Five quantum particles joined as a network of 6 bonds: bounds from springs

Five distinguishable particles of mass 1, except that number 5 has mass 4, move in the three-dimensional continuum at zero total momentum. They are bonded along 12, 14, 15, 23, 34, 45, and H = Σpᵢ²/2mᵢ + Σ_bonds v(r), with ħ = 1. Bound the ground-state energy E for v = √r and v = r⁶.

Bounds are rounded outwards (lower ones down, upper ones up), and the constants in their formulas in the safe direction. Percentages come from the printed numbers.

If the kinetic energy is at least Σap², with each p conjugate to its bond, then E is at least the sum of the lowest levels e(a) of ap² + v. The naive split divides each particle's 1/2m equally among its bonds. Any springs kr²/2 on the bonds give a split that wastes nothing: if their ground state has ⟨r²⟩ = (3/2)D on a bond, then a = kD²/2 and p = Σₗ⟨rₗ·r⟩pₗ/⟨r²⟩ (optimized Hall–Post). In the tables D, a and e are rounded down in turn, and sums count each bond of a row. For k = 1 the normal modes' z = ω² solve (2z² − 7z + 4)(z² − 7z + 11) = 0, and are 0.719, 2.38, 2.78, 4.62, so Σω = ΣD ≈ 6.21.
bonds | naive a | D | a
12, 34 | 1/6 + 1/4 = 5/12 | 1.15357 | 0.66536
14 | 1/6 + 1/6 = 1/3 | 1.03161 | 0.53210
15, 45 | 1/6 + 1/16 = 11/48 | 0.83712 | 0.35038
23 | 1/4 + 1/4 = 1/2 | 1.19493 | 0.71392

For v = √r, scaling gives e(a) ≥ 1.83339 a^(1/5). The best springs obey k ∝ 1/D^(3/4), solved by iteration (0.04 s) and rounded.
bond | naive e | e at k = 1 | tuned k | D | a | e
12 (×2) | 1.5389 | 1.68992 | 0.72 | 1.34264 | 0.64896 | 1.68150
14 | 1.4717 | 1.61604 | 0.82 | 1.12021 | 0.51449 | 1.60520
15 (×2) | 1.3654 | 1.48649 | 1 | 0.86425 | 0.37346 | 1.50557
23 | 1.5960 | 1.71389 | 0.69 | 1.42330 | 0.69889 | 1.70661
Summing over bonds gives E ≥ 8.8763 (naive), 9.68275 (k = 1) and 9.68595 (tuned k). Parabolas α + 0.241 kr²/2 that touch v lie above it, so envelope theory gives Σα + (3/2)Σω ≤ 6.1522 + 8.3439 × √0.241, and E ≤ 10.2484. A Gaussian with variances sD has ⟨H⟩ ≤ 2.0860/s + 7.6491 s^(1/4), so E ≤ 9.7292 at s = 1.07. Write it as exp(−ρ²/4s). Any function of this hyperradius ρ sees at most −0.69534∇² + 4.1754 √ρ in 12 dimensions, the operator that reproduces those terms, so E ≤ 9.7161. A sum of 50 Gaussians reaches 9.7005 (8.2 s).
Thus 9.68595 ≤ E ≤ 9.7005. Relative to the best upper bound, the three splits fall short by 8.5%, 0.18% and 0.15%, and the envelope misses by 5.6%. Tuning the springs closes 18% of the gap left at k = 1.

For v = r⁶, scaling gives e(a) ≥ 4.33859 a^(3/4). The best springs obey k ∝ D², solved by iteration (0.04 s) and rounded.
bond | naive e | e at k = 1 | tuned k | D | a | e
12 (×2) | 2.250 | 3.1962 | 0.97 | 1.18649 | 0.68276 | 3.2587
14 | 1.903 | 2.7029 | 0.87 | 1.12801 | 0.55349 | 2.7840
15 (×2) | 1.437 | 1.9758 | 0.67 | 0.98231 | 0.32325 | 1.8599
23 | 2.579 | 3.3696 | 1 | 1.20527 | 0.72633 | 3.4134
Summing over bonds gives E ≥ 11.856 (naive), 16.4165 (k = 1) and 16.4346 (tuned k). Parabolas α + 4.43 kr²/2 that touch v lie below it, so envelope theory gives Σα + (3/2)Σω ≥ −6.115 + 8.707 × √4.43, and E ≥ 12.211. A Gaussian with variances sD has ⟨H⟩ ≤ 2.1768/s + 884.37 s³, so E ≤ 17.150 at s = 0.169. Functions of its hyperradius see at most −0.72560∇² + 0.32901 ρ⁶ in 12 dimensions, so E ≤ 16.860. A sum of 50 Gaussians reaches 16.615 (1.5 s).
Thus 16.4346 ≤ E ≤ 16.615. Relative to the best upper bound, the three splits fall short by 29%, 1.2% and 1.1%, and the envelope misses by 27%. Tuning the springs closes 9% of the gap left at k = 1.